Eleven impenetrable particles of unequal masses

Point particles of masses 1, 1, 3, 2, 1, 2, 1, 3, 6, 6 and 6 keep that order in a hard box of length 1. H = −Σ(1/mᵢ)∂ᵢ², and ψ vanishes at every contact, so this is a billiard in an 11-simplex. Bound its ground energy E, in units of π².

Bounds are rounded outwards (lower ones down, upper ones up). Percentages come from the printed bounds.

Equal masses m are free fermions with E = 506/m, and adding mass lowers E, so 253/3 ≤ E ≤ 506.

Let s₀, …, s₁₁ be the gaps. Their product φ is positive, and its local energy Hφ/φ, whose minimum is a lower bound (Barta), is 2/(s₀s₁) + 2/(s₁s₂) + 2/(3s₂s₃) + 1/(s₃s₄) + 2/(s₄s₅) + 1/(s₅s₆) + 2/(s₆s₇) + 2/(3s₇s₈) + 1/(3s₈s₉) + 1/(3s₉s₁₀) + 1/(3s₁₀s₁₁). Apply AM–GM with the weights (8, 6, 4, 5, 7, 4, 7, 4, 3, 3, 4)/55. The resulting monomial is least at s = (8, 14, 10, 9, 12, 11, 11, 11, 7, 6, 7, 4)/110, so π²E ≥ 8×55³/(4⁴·6¹²·7²⁸·8²⁰·9⁹·10¹⁵·11³³·12²⁰·14¹⁴·18⁶·24⁴)^(1/55), or E ≥ 152.2.

Dropping the kinetic energy of every (k + 1)-th particle turns it into a wall that may stand anywhere. A block between walls costs e/length², and by Hölder the blocks together cost at least (Σ∛e)³. Unequal blocks are triangles and tetrahedra, certified by finite elements. Their e and all cube roots are rounded down.

k | frozen particles | blocks' masses and e | cost
1 | 1, 3, 5, 7, 9, 11 | (1) 1; (2) 1/2; (2) 1/2; (3) 1/3; (6) 1/6 | (1 + 0.793 + 0.793 + 0.693 + 0.550)³ ≥ 56.13
1 | 2, 4, 6, 8, 10 | (1) 1; (3) 1/3; (1) 1; (1) 1; (6) 1/6; (6) 1/6 | (1 + 0.693 + 1 + 1 + 0.550 + 0.550)³ ≥ 110.1
2 | 1, 4, 7, 10 | (1, 3) 3.111; (1, 2) 3.643; (3, 6) 1.214; (6) 1/6 | (1.459 + 1.538 + 1.066 + 0.550)³ ≥ 98.16
2 | 2, 5, 8, 11 | (1) 1; (3, 2) 2.062; (2, 1) 3.643; (6, 6) 5/6 | (1 + 1.272 + 1.538 + 0.941)³ ≥ 107.2
2 | 3, 6, 9 | (1, 1) 5; (2, 1) 3.643; (1, 3) 3.111; (6, 6) 5/6 | (1.709 + 1.538 + 1.459 + 0.941)³ ≥ 180.0
3 | 1, 5, 9 | (1, 3, 2) 8.346; (2, 1, 3) 7.924; (6, 6) 5/6 | (2.028 + 1.993 + 0.941)³ ≥ 122.1
3 | 2, 6, 10 | (1) 1; (3, 2, 1) 8.116; (1, 3, 6) 6.090; (6) 1/6 | (1 + 2.009 + 1.826 + 0.550)³ ≥ 156.1
3 | 3, 7, 11 | (1, 1) 5; (2, 1, 2) 8.892; (3, 6, 6) 3.054 | (1.709 + 2.071 + 1.450)³ ≥ 143.0
3 | 4, 8 | (1, 1, 3) 10.12; (1, 2, 1) 11.72; (6, 6, 6) 7/3 | (2.163 + 2.271 + 1.326)³ ≥ 191.1

Each particle moves in k of its k + 1 rows, so E ≥ 56.13 + 110.1 ≥ 166.2, E ≥ (98.16 + 107.2 + 180.0)/2 ≥ 192.6 and E ≥ (122.1 + 156.1 + 143.0 + 191.1)/3 ≥ 204.1. From above, try Πsᵃ, with a power a for each gap.

gap | adjacent Σ1/m | a | Σ(1/m)/(2a − 1) | mean s
s₀ | 1 | 3/2 | 1/2 | 4/48 = 0.083
s₁ | 1 + 1 = 2 | 2 | 2/3 | 5/48 = 0.104
s₂ | 1 + 1/3 = 4/3 | 7/4 | 8/15 | 4.5/48 = 0.094
s₃ | 1/3 + 1/2 = 5/6 | 3/2 | 5/12 | 4/48 = 0.083
s₄ | 1/2 + 1 = 3/2 | 7/4 | 3/5 | 4.5/48 = 0.094
s₅ | 1 + 1/2 = 3/2 | 7/4 | 3/5 | 4.5/48 = 0.094
s₆ | 1/2 + 1 = 3/2 | 7/4 | 3/5 | 4.5/48 = 0.094
s₇ | 1 + 1/3 = 4/3 | 7/4 | 8/15 | 4.5/48 = 0.094
s₈ | 1/3 + 1/6 = 1/2 | 5/4 | 1/3 | 3.5/48 = 0.073
s₉ | 1/6 + 1/6 = 1/3 | 1 | 1/3 | 3/48 = 0.063
s₁₀ | 1/6 + 1/6 = 1/3 | 1 | 1/3 | 3/48 = 0.063
s₁₁ | 1/6 | 1 | 1/6 | 3/48 = 0.063

With Σ(2a + 1) = 48 and the fourth column's sum, Dirichlet's integral gives π²E ≤ 47×46×(337/60)/4. A polynomial factor improves on it:

degree | terms | E ≤ | excess over 204.1 | time
0 | 1 | 307.6 | 51% | 10 ms
1 | 12 | 302.5 | 48% | 10 ms
2 | 78 | 280.4 | 37% | 20 ms
3 | 364 | 272.4 | 33% | 0.4 s

So 204.1 ≤ E ≤ 272.4, where the lower bound is that of k = 3. The last trial state has the mean gaps (0.085, 0.108, 0.095, 0.082, 0.099, 0.099, 0.098, 0.095, 0.069, 0.060, 0.060, 0.050).